Bose–Hubbard model on the square bilayer at fixed chemical potential: moment bootstrap

Each site of the infinite square bilayer (one layer directly above the other) holds any number of bosons, n = b†b. A site has 4 in-plane bonds and 1 interlayer bond.
H = −Σ_in-plane (b_i†b_j + h.c.) − Σ_interlayer (b_i†b_j + h.c.) + 5 Σ n_i(n_i − 1) − 9 Σ n_i.
Bound e, the lowest energy per site over all particle numbers.

Bounds and proved ranges are rounded outwards (lower ends down, upper ends up). Gaps come from the rounded bounds.

For a first lower bound, dropping (b_i − b_j)†(b_i − b_j) ≥ 0 from every bond leaves 5n(n − 1) − 14n on each site. For n = 0, 1, 2, … this convex function starts 0, −14, −18, −12, 4, so e ≥ −18.

Trial states give the upper bounds −13.428 from a mean-field product with ⟨n⟩ = 1.73 and |⟨b⟩| = 1.18; −13.482 from a product of clusters of 4 sites.

The bootstrap works with the moments of a large periodic lattice's ground state, which stays a ground state when averaged over the space group, complex conjugation and the global phase. Let 1 be a neighbour of site 0 across an in-plane bond and 2 be a neighbour across an interlayer bond, and average over the choices. Then
e = −9⟨n⟩ + 5⟨b†²b²⟩ − 4⟨b₀†b₁⟩ − ⟨b₀†b₂⟩.
Minimizing this under constraints that the ground state obeys gives a lower bound. For any operators O, the matrix ⟨O†O′⟩ is positive (positivity), and ⟨[H, O]⟩ = 0 (stationarity). As no O can lower the energy, the matrix G(O, O′) = ½⟨O†[H, O′] + O′†[H, O]⟩ is positive too (stability). For example,
G(b, b) = 9⟨n⟩ − 10⟨b†²b²⟩ + 4⟨b₀†b₁⟩ + ⟨b₀†b₂⟩
G(b†, b†) = −9 + 11⟨n⟩ + 10⟨b†²b²⟩ − 4⟨b₀†b₁⟩ − ⟨b₀†b₂⟩
G(n, n) = 4⟨b₀†b₁⟩ + ⟨b₀†b₂⟩
G(b², b²) = 8⟨b†²b²⟩ − 20⟨b†³b³⟩ + 8⟨b₀†²b₀b₁⟩ + 2⟨b₀†²b₀b₂⟩
G(b†b², b†b²) = −⟨b†²b²⟩ − 21⟨b†³b³⟩ − 10⟨b†⁴b⁴⟩ + 8⟨b₀†²b₀b₁⟩ + 2⟨b₀†²b₀b₂⟩ + 4⟨b₀†³b₀²b₁⟩ + ⟨b₀†³b₀²b₂⟩
G(b†², b†²) = −16 + 88⟨n⟩ + 112⟨b†²b²⟩ + 20⟨b†³b³⟩ − 16⟨b₀†b₁⟩ − 4⟨b₀†b₂⟩ − 8⟨b₀†²b₀b₁⟩ − 2⟨b₀†²b₀b₂⟩
G(b, b†b²) = −⟨b†²b²⟩ − 10⟨b†³b³⟩ + 4⟨b₀†²b₀b₁⟩ + ⟨b₀†²b₀b₂⟩

The first rung is positivity for the operators 1, b₀², b₀³, and b, b† and n on site 0 and its 5 neighbours. Later rungs add stationarity and stability, which grow with the moments in use, and these groups of operators with their adjoints (not counting any that the first rung has):
hops (10 operators): b_i†b_j, n_j on bonds at site 0
far (24 operators): b within two steps
cubics (52 operators): b_i, n_i b_i, n_i b_j, b_i†b_j² on the hops' bonds
pairs (21 operators): b_i², b_i b_j there
quartics (31 operators): b_i†²b_i², b_i†²b_i b_j, n_i n_j there
integers: ⟨O†(n₀ − m)(n₀ − m − 1)O′⟩ is positive, for m = 0…3 and O of degree 2 or less
Each dual certificate is checked in interval arithmetic. Its residual is controlled by a priori bounds ⟨b†ᵏbᵏ⟩ ≤ 2.4, 3.4, 3.6, 3.1, … for k = 1, 2, …, which follow from G(bᵏ, bᵏ) ≥ 0.

Each row keeps the earlier constraints. Where there was a choice, the first column shows the gap that each candidate would leave, and the best was taken. Gaps to −13.482 are relative to the size of the best trial state's hopping energy, which is 7.05.
gap if added | added | moments | largest matrix | e ≥ | gap | seconds (other candidates excluded)
– | first rung | 13 | 7 | −18.051 | 65% | 0.03
– | stationarity and stability | 22 | 7 | −18.051 | 65% | 0.03
hops 14%, far 65%, cubics 22%, pairs 65%, quartics 45%, integers 64% | hops | 108 | 17 | −14.481 | 14% | 0.08
far 14%, cubics 9.6%, pairs 11%, quartics 8.0%, integers 14% | quartics | 253 | 48 | −14.047 | 8.0% | 0.3
far 8.0%, cubics 7.1%, pairs 8.0%, integers 7.6% | cubics | 676 | 48 | −13.982 | 7.1% | 1
far 5.4%, pairs 7.1%, integers 7.0% | far | 887 | 48 | −13.861 | 5.4% | 3
pairs 5.3%, integers 5.3% | integers | 887 | 48 | −13.853 | 5.3% | 2
– | pairs | 887 | 48 | −13.850 | 5.2% | 3
The last rung has 86 stationarity equations. Its gap is 11% without stability, 9.6%* without quartics, 8.0% without hops, 7.6% without cubics, 6.9% without far, 5.3% without integers, 5.3% without stationarity and 5.3% without pairs. An asterisk means that the solver stalled short of the optimum, and the entry is the best that was certified with those constraints or some of them.

Some optimal moments of the first and last rungs follow. They are uncertified, and quantities at an optimum use their unrounded values. Extremizing a moment on the last rung, with the energy held below the best trial state's, proves a range for it. A dash marks a first-rung moment that isn't in e.
moment | first rung | last rung | proved range
⟨n⟩ | 1.90 | 1.75 | 1.62 to 1.86
⟨b†²b²⟩ | 1.71 | 1.82 | 1.51 to 2.09
⟨b₀†b₁⟩ | 1.90 | 1.44 | 1.23 to 1.53
⟨b₀†b₂⟩ | 1.90 | 1.44 | 0.96 to 1.56
⟨n₀n₁⟩ | – | 2.97 | 2.55 to 3.36
⟨b†³b³⟩ | – | 0.91 | 0.61 to 1.16
At the last optimum, G(b, b†b²)² ≤ G(b, b) G(b†b², b†b²) reads 1.03² ≤ 4.77 × 3.12. The density is strictly between 1 and 2, which excludes a Mott insulator of integer filling. In all, −13.850 ≤ e ≤ −13.482. Fitted to the last rung's moments, the operator A ≈ b₀ + 0.94n₀b₀ − 0.44 Σ_in-plane b_j − 0.44 Σ_interlayer b_j + 0.081n₀ Σ_in-plane b_j + 0.066n₀ Σ_interlayer b_j − 0.09 Σ_in-plane n_j b_j − 0.16 Σ_interlayer n_j b_j has ⟨A†A⟩ = 0.0052 before rounding, against 1.7 for its first term alone, so its square is a nearly tight constraint.

With stationarity, stability, hops, quartics and cubics added, at other chemical potentials:
coefficient of Σ n | e ≥ | trial state's e | ⟨n⟩
−4 | −6.55 | −6.13 | 1.02 to 1.38
−13/2 | −9.94 | −9.48 | 1.29 to 1.64
−23/2 | −18.68 | −18.14 | 1.82 to 2.15
−14 | −24.01 | −23.44 | 2.08 to 2.40